Beyond T2 with three-electron density matrices: nitramide (N₂H₂O₂) with N2–O1 at 1.5 Å, (8e, 7o)

The model geometry is planar C2v, with these bond lengths in Å: N1–N2 1.35; N2–O1, N2–O2 1.21; N1–H1, N1–H2 1.01. Angles: O1–N2–N1 116°, H1–N1–N2 117°. From there N2–O1 is set to 1.5 Å, the pieces moving rigidly. H is the Coulomb Hamiltonian of 8 electrons in the 7 natural orbitals of a ¹A′ CASSCF/cc-pVDZ solution, with 12 inner orbitals (11 a′, 1 a″) kept full. This finite model is defined by its integrals in double precision, and its lower bounds say nothing about the continuum.

Orbitals (Cs labels; main atomic weights):
1 (a′): σ(N1–H1); N1 2p 47%, H1 1s 34%
2 (a″): π(N–O); N2 2p 45%, O2 2p 30%
3 (a′): σ(N2–O1); O1 2p 45%, N2 2p 34%
4 (a″): nonbonding π; O1 2p 60%, O2 2p 39%
5 (a″): π*(N–N, N–O); N2 2p 45%, O2 2p 29%
6 (a′): σ*(N2–O1); O1 2p 53%, N2 2p 22%
7 (a′): σ*(N1–H1); H1 1s 59%, N1 2p 22%

The determinant Φ with occupations |2222000⟩ lies at −259.5812 hartree. E is H's lowest singlet eigenvalue, in millihartree (mEh) from there, and −E will be called the correlation energy. How much of the gap that the two-electron conditions leave do the four three-electron conditions close, and which of them matter?

Energy bounds are rounded outwards (lower ones down, upper ones up). The gaps and percentages that follow come from the printed numbers.

⟨H⟩ is linear in the one- and two-electron density matrices (the moments), so its minimum under conditions that every state obeys is a lower bound, here certified in interval arithmetic. The minimizing moments are called the optimum. With annihilators a, occupations n = a†a and their total N, ⟨B†B⟩ ≥ 0 for any linear combination B of monomials aa (D), a†a† (Q) or a†a (G). For aaa (T1) or a†aa (T2), the three-electron terms cancel in ⟨B†B + BB†⟩ ≥ 0. The moments are spin-invariant, and obey the sum rules ⟨X(N − 8)⟩ = ⟨XS_z⟩ = 0 for X = 1 or a†a.

Full CI (254 ¹A′ functions) gives a state Ψ with the leading weights |2222000⟩ 0.903, |2220200⟩ 0.029, |2202020⟩ 0.015, |2211110⟩ 0.014, |2112110⟩ 0.013, |2022200⟩ 0.0094. Ψ proves E ≤ −130.5027 and is numerically exact, so a lower bound's gap to that is its own slack. With two-electron moments alone:
conditions | E ≥ | gap | gap over −E | seconds
DQG | −138.01 | 7.5073 | 5.8% | 0.2
DQG+T1 | −134.10 | 3.5973 | 2.8% | 0.5
DQG+T1+T2 | −131.654 | 1.1513 | 0.88% | 2.4

T1 and T2 each ask only that a sum of two squares be positive. With three-electron moments as further unknowns, each square can be held positive alone: ⟨B†B⟩ ≥ 0 for B of type aaa (D3) and a†a†a† (Q3), which add up to T1, and a†aa (E3) and a†a†a (F3), which add up to T2. The sum rules, now also with X = a†a†aa, tie the 56 electron triples to the 28 pairs. The unknowns grow from 353 to 3,871, and the new conditions are matrices of these sizes, by spatial symmetry.
operators | a′ | a″
D3, Q3, spin 1/2 | 56 | 56
D3, Q3, spin 3/2 | 16 | 19
E3, F3, spin 1/2 | 172 | 171
E3, F3, spin 3/2 | 72 | 75

Each line below adds some of them to DQG+T1+T2. An eigenvalue is the least value of a condition's mean square over B with coefficients of norm 1, and the last column has those below −10⁻⁵ of the conditions left out, at the optimum found. That optimum is uncertified. Its three-electron moments do not enter ⟨H⟩ and need not be unique, so one violated inequality can sometimes be mended at no cost, even where the whole condition cannot.
added | E ≥ | gap over −E | share of the DQG+T1+T2 gap closed | seconds | eigenvalues
D3 and Q3 | −131.651 | 0.88% | 0.3% | 52 | E3 −0.0085, F3 −0.0089
E3 | −130.5946 | 0.070% | 92% | 55 | Q3 −0.00083, F3 −0.00097
F3 | −130.5084 | 0.0044% | 99.5% | 79 | D3 −0.00017, E3 −0.00020
E3 and F3 | −130.5052 | 0.0019% | 99.8% | 82 | –
all four | −130.5049 | 0.0017% | 99.8% | 80 | –

With D3 and Q3, the optimum violates F3, for example on orbitals 1 [σ(N1–H1)], 5 [π*(N–N, N–O)] and 6 [σ*(N2–O1)]. Take B₁ = a†₁↑a†₆↑a₅↑ and B₂ = a†₁↑a†₅↓a₆↓.
rounded mean of | Ψ | optimum
B₁†B₁ = (1−n₁↑)n₅↑(1−n₆↑) = n₅↑ − n₁↑n₅↑ − n₅↑n₆↑ + n₁↑n₅↑n₆↑ | 0.0005 | 0.0005
B₂†B₂ = (1−n₁↑)(1−n₅↓)n₆↓ | 0.0003 | 0.0003
B₁†B₂ = (1−n₁↑)a†₅↑a†₅↓a₆↓a₆↑ | 0.0001 | 0.0012
In the last column the cross term's size exceeds the Cauchy–Schwarz limit √(0.0005×0.0003) = 0.0004. For B = B₁ − B₂, ⟨B†B⟩ = 0.0005 + 0.0003 − 2×0.0012 = −0.0016, against 0.0006 in Ψ. T2 lets this pass, because the optimum's ⟨BB†⟩ is about 0.069, which makes up for it. Imposing this 2×2 block alone gains next to nothing.

With E3, the optimum violates F3, for example on orbitals 1 [σ(N1–H1)], 2 [π(N–O)] and 4 [nonbonding π]. Take B₁ = a†₁↓a†₂↑a₄↓ and B₂ = a†₂↑a†₄↑a₁↑.
rounded mean of | Ψ | optimum
B₁†B₁ = (1−n₁↓)(1−n₂↑)n₄↓ = n₄↓ − n₁↓n₄↓ − n₂↑n₄↓ + n₁↓n₂↑n₄↓ | 0.00021 | 0.00019
B₂†B₂ = n₁↑(1−n₂↑)(1−n₄↑) | 0.00004 | −0.00001
B₁†B₂ = −(1−n₂↑)a†₄↑a†₄↓a₁↓a₁↑ | 0.00000 | −0.00015
The last column's −0.00001 for B₂ is already impossible, and the cross term makes it worse. For B = B₁ + B₂, ⟨B†B⟩ = 0.00019 − 0.00001 − 2×0.00015 = −0.00012, against 0.00025 in Ψ. T2 lets this pass, because the optimum's ⟨BB†⟩ is about 0.046, which makes up for it. Imposing this 2×2 block alone gains next to nothing.

The optima can be compared with Ψ. In this selection, n with no arrow counts both spins, and S is an orbital's spin.
rounded mean of | Ψ | all four | DQG+T1+T2 | DQG
n₁ | 1.984 | 1.984 | 1.984 | 1.984
n₂ | 1.962 | 1.962 | 1.961 | 1.957
n₃ | 1.934 | 1.934 | 1.931 | 1.923
n₄ | 1.918 | 1.918 | 1.915 | 1.907
n₅ | 0.119 | 0.119 | 0.122 | 0.131
n₆ | 0.067 | 0.067 | 0.071 | 0.082
n₇ | 0.016 | 0.016 | 0.016 | 0.017
a†₅↑a†₅↓a₄↓a₄↑ | −0.166 | −0.166 | −0.166 | −0.168
a†₆↑a†₆↓a₃↓a₃↑ | −0.126 | −0.126 | −0.129 | −0.138
a†₅↑a†₅↓a₂↓a₂↑ | −0.096 | −0.096 | −0.095 | −0.105
S₃·S₆ | −0.021 | −0.021 | −0.020 | −0.023
S₄·S₅ | −0.010 | −0.010 | −0.011 | −0.013

So −130.5049 ≤ E ≤ −130.5027. The three-electron conditions divide the gap by about 1.1513/0.0022 = 523, for 33 times the run time.